Anticommutation bounds for the Kitaev–Γ model on a Möbius ladder with 4 rungs

With Pauli matrices X, Y, Z on 8 sites, H is the sum of
2XᵢXⱼ + YᵢZⱼ + ZᵢYⱼ on i–j = 1–8, 2–6, 3–7, 4–5
2YᵢYⱼ + XᵢZⱼ + ZᵢXⱼ on i–j = 1–5, 2–3, 4–8, 6–7
2ZᵢZⱼ + XᵢYⱼ + YᵢXⱼ on i–j = 1–2, 3–4, 5–6, 7–8
Bound its lowest eigenvalue E₀.

Bounds, including those on the stars' eigenvalues, are rounded outwards (lower ones down, upper ones up). Percentages come from the printed bounds.

The 36 terms alone give E₀ ≥ −12×2 − 24×1 = −48. If strings P anticommute in pairs, (Σ cP)² = Σ c². Split H into such groups, and add up their minima:
  2X₁X₈ + 2Y₁Y₅ + 2Z₁Z₂ ≥ −√12
  Y₁Z₈ + Z₁X₅ + X₁Y₂ ≥ −√3
  Z₁Y₈ + X₄Z₈ + Y₇X₈ ≥ −√3
  2X₂X₆ + 2Y₆Y₇ + 2Z₅Z₆ ≥ −√12
  Y₂Z₆ + Z₂X₃ + Y₁X₂ ≥ −√3
  Z₂Y₆ + Z₆X₇ + Y₅X₆ ≥ −√3
  2X₃X₇ + 2Z₇Z₈ ≥ −√8
  Y₃Z₇ + X₂Z₃ ≥ −√2
  Z₃Y₇ + 2Y₂Y₃ + X₃Y₄ ≥ −√6
  2X₄X₅ + 2Y₄Y₈ + 2Z₃Z₄ ≥ −√12
  Y₄Z₅ + Z₄X₈ + Y₃X₄ ≥ −√3
  Z₄Y₅ + X₁Z₅ + X₅Y₆ ≥ −√3
  X₆Z₇ + X₇Y₈ ≥ −√2
So E₀ ≥ −3×√12 − 6×√3 − √8 − 2×√2 − √6 ≥ −28.891.

Halving some terms between two groups does better:
  X₁X₈ + Y₄Y₈ + Z₇Z₈ ≥ −√3
  X₁X₈ + X₄Z₈ + X₇Y₈ ≥ −√3
  Y₁Z₈ + X₁Z₅ + Z₁Z₂ ≥ −√3
  Z₁Y₈ + Y₁Y₅ + X₁Y₂ ≥ −√3
  X₂X₆ + Y₂Y₃ + Z₁Z₂ ≥ −√3
  X₂X₆ + Y₆Y₇ + Z₅Z₆ ≥ −√3
  Y₂Z₆ + Y₆Y₇ + Y₅X₆ ≥ −√3
  Z₂Y₆ + Y₂Y₃ + Y₁X₂ ≥ −√3
  X₃X₇ + X₂Z₃ + Y₃X₄ ≥ −√3
  X₃X₇ + X₆Z₇ + Y₇X₈ ≥ −√3
  Y₃Z₇ + Z₂X₃ + Z₃Z₄ ≥ −√3
  Z₃Y₇ + Z₆X₇ + Z₇Z₈ ≥ −√3
  X₄X₅ + Y₄Y₈ + Z₃Z₄ ≥ −√3
  X₄X₅ + Z₄X₈ + X₃Y₄ ≥ −√3
  Y₄Z₅ + Y₁Y₅ + X₅Y₆ ≥ −√3
  Z₄Y₅ + Z₁X₅ + Z₅Z₆ ≥ −√3
So E₀ ≥ −16×√3 ≥ −27.713.

Or split H into stars, each with half of each of one site's bonds. Their lowest eigenvalues are at least −2.225 for {1…8}, so E₀ ≥ −17.8.

From above, take a stabilizer state with Z₂Y₆ = Y₃Z₇ = X₄X₅ = Z₁X₅ = X₄Z₈ = Z₁Z₂ = Y₃X₄ = −1. Then X₅Y₆ = Z₂Y₆·Z₁X₅·Z₁Z₂ = −1 and Z₇Z₈ = Y₃Z₇·X₄Z₈·Y₃X₄ = −1. The other 27 terms average 0, as each anticommutes with one of these (X₁X₈ with Z₁X₅, Y₁Z₈ with Z₁X₅, Z₁Y₈ with X₄Z₈, X₂X₆ with Z₁Z₂, Y₂Z₆ with Z₁Z₂, X₃X₇ with Y₃X₄, Z₃Y₇ with Y₃X₄, Y₄Z₅ with Z₁X₅, …). So E₀ ≤ −3×2 − 6×1 = −12.

Diagonalization certifies −15.63491 ≤ E₀ ≤ −15.63490. Relative to that upper bound, the groups are 77% off, the stars 14% and the stabilizer state 23%. A moment bound minimizes ⟨H⟩ requiring only ⟨O†O⟩ ≥ 0, for O in the span of 1 and:
  the 24 single Paulis (72 moments after symmetry): E₀ ≥ −40.410, 158% off
  the 36 terms, knowing only which anticommute (Lovász): E₀ ≥ −27.713, 77% off
  the terms, with their true products (131 moments): E₀ ≥ −18.119, 16% off
  + all strings on a site or bond (873 moments, 0.8 s): E₀ ≥ −16.196, 3.6% off
  + products of touching terms (2063 moments, 13 s): E₀ ≥ −15.680, 0.29% off
  + products of any two terms (4949 moments, 220 s): E₀ ≥ −15.63491, <0.001% off

Uncertified means of each type of term:
term | Lovász | last relaxation | a ground state
XX | −0.577 | −0.480 | −0.480
YZ | −0.577 | −0.165 | −0.165
ZY | −0.577 | −0.165 | −0.165
YY | −0.577 | −0.480 | −0.480
XZ | −0.577 | −0.165 | −0.165
ZX | −0.577 | −0.165 | −0.165
ZZ | −0.577 | −0.398 | −0.398
XY | −0.577 | −0.267 | −0.267
YX | −0.577 | −0.267 | −0.267